The form factor and contact density of an exciton in Haken's polaron potential, for l = 0

One particle moves in the 3D continuum with H = −½∇² + V, where V = −1/r − exp(−r/4)/(6r) − exp(−r/2)/(6r). Its lowest state with angular momentum l = 0 is ψ, with energy E₀. Enclose the form factor F = ⟨sin(qr)/(qr)⟩ at q = 3/2 and the contact density 2π|ψ(0)|², using trial functions that are exp(−κr) times a polynomial of n terms. Bounds are rounded outwards. Widths are taken from the printed bounds; other table entries, intermediate steps and diagnostics use unrounded values.

The bound τ is rounded up, except where it multiplies another number. The table's energies E and the margin after “within” are rounded up too.

The exponentials are at most 1, so V ≥ −4/(3r), and the second l = 0 level is at least that Coulomb problem's, β = −2/9.

Take the radial trial function φ = g = exp(−4r/3). Averages over the density g²r² are [rᵏ exp(−μr)] = (256/27)(k + 2)!/(8/3 + μ)^(k + 3). Hφ = hg, with h = 1/(3r) − 8/9 − exp(−r/4)/(6r) − exp(−r/2)/(6r). So E = [h] = 4/9 − 8/9 − 2048/11025 − 512/3249 ≈ −0.78779, and [h²] ≈ 0.620744, which before rounding leaves the variance σ² ≈ 0.00012882. By Temple and Eckart, φ's angle to ψ has tan θ ≤ τ = σ/(β − E) = 0.011350/0.56557 ≈ 0.02007.

Expanding ⟨ψ|A|φ⟩ about either state shows that their means differ by at most τ(Δ + Δ_ψ), where Δ and Δ_ψ are the standard deviations of A in φ and ψ. For A = sin(3r/2)/(3r/2), φ has ⟨A⟩ = 65536/113569 ≈ 0.5771 and ⟨A²⟩ = 64/145, so Δ = 0.3292. The gap limits ψ's spread: Aψ's excited part has the energy ½⟨A′²⟩, so Δ_ψ² ≤ ⟨A′²⟩/(2(β − E)) ≤ 0.7052², as |A′| ≤ 3/4. So ⟨A⟩ ≤ 0.5771 + 0.02007×(0.3292 + 0.7052) ≈ 0.5979, and likewise ⟨A⟩ ≥ 0.556.

Schwinger's identity gives 2π|ψ(0)|² = ⟨V′⟩, so take A = V′ = 1/r² + (1/(6r²) + 1/(24r)) exp(−r/4) + (1/(6r²) + 1/(12r)) exp(−r/2), which lies between 0 and 4/(3r²) ≤ 32T/3 by Hardy's inequality. For l = 0, the kinetic energy T obeys T/2 − 4/(3r) ≥ −16/9, so T ≤ 2(H + 16/9). The error δ = φ − ψ cos θ has ‖δ‖² ≤ τ²/(1 + τ²) = 0.000403 and, by Temple, ⟨δ|H − E₀|δ⟩ = E − E₀ ≤ σ²/(β − E) = 0.000228. So ⟨δ|T|δ⟩ ≤ 2(0.000228 + 0.000403×0.9900) ≈ 0.00126. In φ, ⟨A⟩ ≈ 4.722, and since √⟨A⟩ is a norm, cos θ √⟨A⟩ in ψ is within 0.116 of 2.173. That gives [4.23, 5.24] for 2π|ψ(0)|².

Each row takes the round κ with the least τ, in a range set by a numerical estimate of ⟨r⟩, with round coefficients up to n = 2 and Ritz vectors beyond, all evaluated in exact rationals. The times leave out the search:
n | κ | ms | E | σ | τ | F in φ | in ψ | ⟨V′⟩ in φ | in ψ
1 | 4/3 | 0.5 | −0.787791 | 0.0113 | 0.0201 | 0.5771 | [0.556, 0.598] | 4.722 | [4.23, 5.24]
2 | no smaller τ found | – | – | – | – | – | – | – | –
3 | 7/5 | 3 | −0.787924 | 0.000256 | 0.000454 | 0.56937 | [0.56890, 0.56985] | 4.632 | [4.620, 4.644]
4 | no smaller τ found | – | – | – | – | – | – | – | –
6 | 7/5 | 15 | −0.787924 | 9.42×10⁻⁶ | 1.67×10⁻⁵ | 0.569383 | [0.569366, 0.569401] | 4.63189 | [4.63148, 4.63231]

The last intervals are 0.0061% and 0.018% of their middles wide. Finite differences (uncertified) give F = 0.5694 and 2π|ψ(0)|² = 4.632, and the rest of the spectrum from −0.162, so β keeps 90% of the gap. The worked φ's true tan θ is 0.013, against 0.021. For F, the true Δ_ψ is 0.333, against the last row's bound of 0.706. The worked φ's own value at the origin would give 4.741, and its ⟨V′⟩ is 4.722.